Two bosons and an impurity in a one-dimensional trap

Two identical bosons A of mass 1 and an atom B of mass 2 move on a continuous line, each in a harmonic trap with ħ = ω = 1. Pairs repel by gδ(x − x′), with g(AA) = 2 and g(AB) = 10. E is the lowest level of odd parity of the internal motion, without the centre of mass's ½.

Bounds are rounded outwards (lower ones down, upper ones up). Gaps come from the printed numbers.

In mass-scaled coordinates this is a plane oscillator, where a pair of reduced mass μ makes a δ line of strength γ = g√μ: 2√(1/2) = 1.4142 for AA and 10√(2/3) = 8.1650 for AB. Each ordering fills a wedge of angle φ, with cos²φ = (1/2) × (2/3)/1² = 1/3 (54.736°) for AAB and cos²φ = (2/3) × (2/3)/2² = 1/9 (70.529°) for ABA. Free levels are 2, 4, 4, 6, 6, 6, 8, 8, …, and hard cores on all three pairs give 1 + 180°/54.736° in AAB, so 2 ≤ E ≤ 4.289.

In the free state with (1, 0) quanta along and across AA, √π V = 1.4142 + 2 × 8.1650 × 1/3 ≈ 6.858, so first order estimates 2 + 6.858/√π = 5.869, beyond even the hard-core value.

Weinstein weakens each line by letting it act on only n Hermite modes. With G their free resolvent, each negative eigenvalue of 1/γ + G(ε) is a level lifted above ε. Take ε = 3.17 and the mode x exp(−x²/2), which leaves 1.67 for the motion across. On one line G = Γ(−0.585)/2Γ(−0.085) = 0.14685. Between lines whose directions differ by θ, √π G = Σⱼ C(2j, j) 4⁻ʲ cos²ʲ⁻¹θ (cos²θ − 2j sin²θ)/(2j + 2 − ε):
AA and AB, θ = 54.736°: √(1/3) × [−1/1.17 − (1/2)/0.83 − (7/24)/2.83 − (55/432)/4.83 − (175/3456)/6.83 + …], so the whole series gives G = −0.52022
AB and the other AB, θ = 180° − 70.529°: −√(1/9) × [−1/1.17 − (5/6)/0.83 − (31/216)/2.83 − (235/11664)/4.83 − 0.00263/6.83 + …], so G = 0.35996.
On AA and the normalized sum of the AB modes (whose coupling to AA gains √2), 1/γ + G = [[0.70711 + 0.14685, −0.73570], [−0.73570, 0.12247 + 0.14685 + 0.35996]], with eigenvalues −0.0026 and 1.49. Of one free level under 3.17, none can stay, so E ≥ 3.17. At 3.22, [[0.898, −0.738], [−0.738, 0.679]] lifts zero of one, too few.

Rayleigh–Ritz with polynomials in each wedge's polar coordinates gives upper bounds. Gaps are relative to the shift from 2, about 1.25.
n | trial functions | lower | upper | gap | time
1 | 4 | 3.17 | 3.66 | 39% | 70 ms
2 | 12 | 3.246 | 3.258 | 0.96% | 70 ms
4 | 40 | 3.25055 | 3.25110 | 0.044% | 90 ms
8 | 84 | 3.251012 | 3.251091 | 0.0063% | 0.13 s
16 | 180 | 3.251076 | 3.251090 | 0.0011% | 0.25 s
32 | 288 | 3.2510873 | 3.2510897 | 0.00019% | 0.52 s
So 3.2510873 ≤ E ≤ 3.2510897. Eight modes give 2.547 without AA (whose trial ⟨V⟩ is 0.445) and 2.487 without AB (whose trial ⟨V⟩ is 0.101).

The same methods enclose the other low levels of this symmetry.
level | free | bounds (lower at n = 8) | all cores hard
second | 4 | [5.16378, 5.16409] | 1 + 360°/70.529° ≈ 6.104 in ABA
third | 4 | [5.814447, 5.814449] | 3 + 180°/54.736° ≈ 6.289 in AAB
fourth | 6 | [6.396452, 6.396456] | 1 + 360°/54.736° ≈ 7.577 in AAB
fifth | 6 | [7.09960, 7.10036] | 3 + 360°/70.529° ≈ 8.104 in ABA
sixth | 6 | [7.774760, 7.774773] | 5 + 180°/54.736° ≈ 8.289 in AAB

Scaling all couplings:
g(AA), g(AB) | lower at n = 16 | upper
0.2, 1 | 2.3047022 | 2.3047027
1, 5 | 2.8902705 | 2.8902782
4, 20 | 3.619116 | 3.619131
20, 100 | 4.1272306 | 4.1272372